A Delsarte–Yudin test of an extended cyclic code of length 64 and dimension 7 over GF(2) as a ground state of 1/(r² + 2) on S⁶³

N = 128 classical particles lie on the unit sphere in ℝ⁶⁴, and r is the chord between two. The energy E sums 1/(r² + 2) over all 8128 pairs, and E₀ is its minimum. The candidate is the sequences of length 63 over GF(2) that obey the linear recurrence with characteristic polynomial z⁷ + z⁵ + z³ + 1, each followed by its sum, with each symbol replaced by ±1 and the whole vector normalized.

Bounds are rounded outwards (lower ones down, upper ones up).

Words that differ in w places have the inner product 1 − (1/32)w. The code is linear, and listing it gives each word's partners as 126 at w = 32, 1 at w = 64.

With t = x·y = 1 − r²/2, a pair has f(t) = 1/(4 − 2t). The zonal polynomials of S⁶³ are P₁ = t, P₂ = (64t² − 1)/63, P₃ = (22t³ − t)/21, P₄ = (1496t⁴ − 132t² + 1)/1365, … Decimals are calculated from unrounded values, and then rounded.
t | partners n | f | P₂ | P₃ | P₄
−1 | 1 | 1/6 | 1 | −1 | 1
0 | 126 | 1/4 | −1/63 | 0 | 1/1365
So E/N = ½ Σ n f = 95/6. The candidate's structure factors S_k = 1 + Σ n P_k are S₁ = 0, S₂ = 0, S₃ = 0, S₄ = 136/65, so it's a 3-design. Any configuration's S_k are sums of squares, and for h = Σ c_k P_k,
2E/N = 128c₀ − h(1) + Σ n (f − h) + Σ_(k≥1) c_k S_k.
A bound needs h ≤ f and c₁, c₂, … ≥ 0.

Equality needs h to touch f at each of the candidate's values of t, tangentially except at −1. That takes degree 2, which the design's strength covers. The divided differences of f at −1, 0, 0 are
order 0: 1/6, 1/4, 1/4
order 1: 1/12, 1/8
order 2: 1/24
Newton's products expand as
t + 1 = 1 + P₁
(t + 1)t = 1/64 + P₁ + (63/64) P₂
So h = 385/1536 + (1/8) P₁ + (21/512) P₂. The slack f − h = (1/24)(t + 1)t²/(2 − t) is nonnegative on [−1, 1).

Hence E₀/N ≥ (128c₀ − h(1))/2 = (128 × 385/1536 − 5/12)/2. Both slack sums vanish exactly on the candidate, so it is a ground state, and 15.833333 ≤ E₀/N ≤ 15.833334. Newton's products have no negative coefficient on P₁, P₂, …, so the proof works for every f with nonnegative derivatives: the candidate is universally optimal in Cohn and Kumar's sense.

Lower degrees give 15.812 (degree 1, contacts at −0.008).